Frustrating spins 1 and 3/2 on a triangular trapezohedron

Sites 1…6 have spin s = 1; sites 7, 8 have spin s = 3/2. H = Σ J Sᵢ·Sⱼ over 12 bonds:
J = 1 on 1–7, 2–8, 3–7, 4–8, 5–7, 6–8
J = −1 on 1–6, 2–3, 4–5
J = x on 1–2, 3–4, 5–6
As x rises from 0, bound the first point x* at which the ground state's total spin changes.

Bounds are rounded outwards (lower ones down, upper ones up), and the intercepts and slopes of the states' lines are rounded up. Percentages come from the printed bounds.

Write H = A + xB. For x ≤ 0, Lieb–Mattis applies to the sublattices {1…6} and {7,8}, of spins 6×1 = 6 and 2×3/2 = 3, so S = 3. Let E be the lowest energy with S = 3, and F that of the other 9 sectors. Certified diagonalization (0.1 s) gives, at x = 0:
S | multiplets | energy ≥ | slope ⟨B⟩ ≤
0 | 120 | −10.094 | −2.797
1 | 316 | −11.400 | −0.428
2 | 405 | −12.814 | 1.243
3 | 379 | −14.404 | 2.657
4 | 280 | −12.163 | 2.779
5 | 166 | −9.514 | 2.777
6 | 78 | −6.311 | 2.882
The 3 sectors left out have energy ≥ −2.697.

Split B into solvable pieces:
  S₁·S₂ ≥ −1×(1 + 1) = −2; likewise S₃·S₄ and S₅·S₆
So B ≥ −3×2 = −6. By Weyl, F ≥ −12.814 − 6x while E's state at x = 0 gives E ≤ −14.403 + 2.657x, so x* ≥ 1.589/8.657 ≥ 0.183.

E and F are concave, so they lie above their chords and below their states' lines ⟨A⟩ + x⟨B⟩. The spin holds while one of E's lines is under F's chords, and has changed once one of F's lines is under E's chords. A coarse scan first finds the spin changed at x = 1, so start there.
x = 1: E ≥ −12.068 with line −13.635 + 1.568x, and F ≥ −13.852 (S = 0) with line −9.559 − 4.292x.
  −14.403 + 2.657x minus F's chord is −1.589 at 0 and 2.106 at 1, so x* ≥ 1×1.589/3.695 ≥ 0.43.
  −9.559 − 4.292x minus E's chord is 4.845 at 0 and −1.783 at 1, so x* ≤ 1×4.845/6.628 ≤ 0.74.
x = 0.5: E ≥ −13.125 with line −14.336 + 2.424x, and F ≥ −12.303 (S = 2) with line −12.707 + 0.812x.
  [0, 0.5] is safe: at worst, at 0.5, −13.124 < −12.303.
  −14.336 + 2.424x minus F's chord is −0.821 at 0.5 and 1.94 at 1, so x* ≥ 0.5 + 0.5×0.821/2.761 ≥ 0.648.
  −9.559 − 4.292x minus E's chord is 1.42 at 0.5 and −1.783 at 1, so x* ≤ 0.5 + 0.5×1.42/3.203 ≤ 0.722.
x = 0.75: E ≥ −12.548 with line −14.172 + 2.167x, and F ≥ −12.803 (S = 0) with line −9.732 − 4.093x.
  −14.172 + 2.167x minus F's chord is −0.7855 at 0.5 and 0.25625 at 0.75, so x* ≥ 0.5 + 0.25×0.7855/1.04175 ≥ 0.688.
  −9.732 − 4.093x minus E's chord is 1.3465 at 0.5 and −0.25375 at 0.75, so x* ≤ 0.5 + 0.25×1.3465/1.60025 ≤ 0.711.
x = 0.7: E ≥ −12.6573 with line −14.2208 + 2.2338x, and F ≥ −12.5992 (S = 0) with line −9.7657 − 4.0476x.
  [0.5, 0.7] is safe: at worst, at 0.7, −12.657 < −12.600.
  −14.2208 + 2.2338x minus F's chord is −0.05794 at 0.7 and 0.25755 at 0.75, so x* ≥ 0.7 + 0.05×0.05794/0.31549 ≥ 0.7091.
  −9.7657 − 4.0476x minus E's chord is 0.05828 at 0.7 and −0.2534 at 0.75, so x* ≤ 0.7 + 0.05×0.05828/0.31168 ≤ 0.7094.

So 0.7091 ≤ x* ≤ 0.7094. The width is 0.042% of the lower end, and Weyl's bound reached 26% of that end. To first order in x, S = 0 would cross at (−10.094 + 14.404)/(2.657 + 2.797) ≈ 0.790. Classical spins start to cant near 0.875. Further diagonalization finds a ground state with S = 0 at x = 0.711, 1, 1.5, 2, 3, 5 and 10.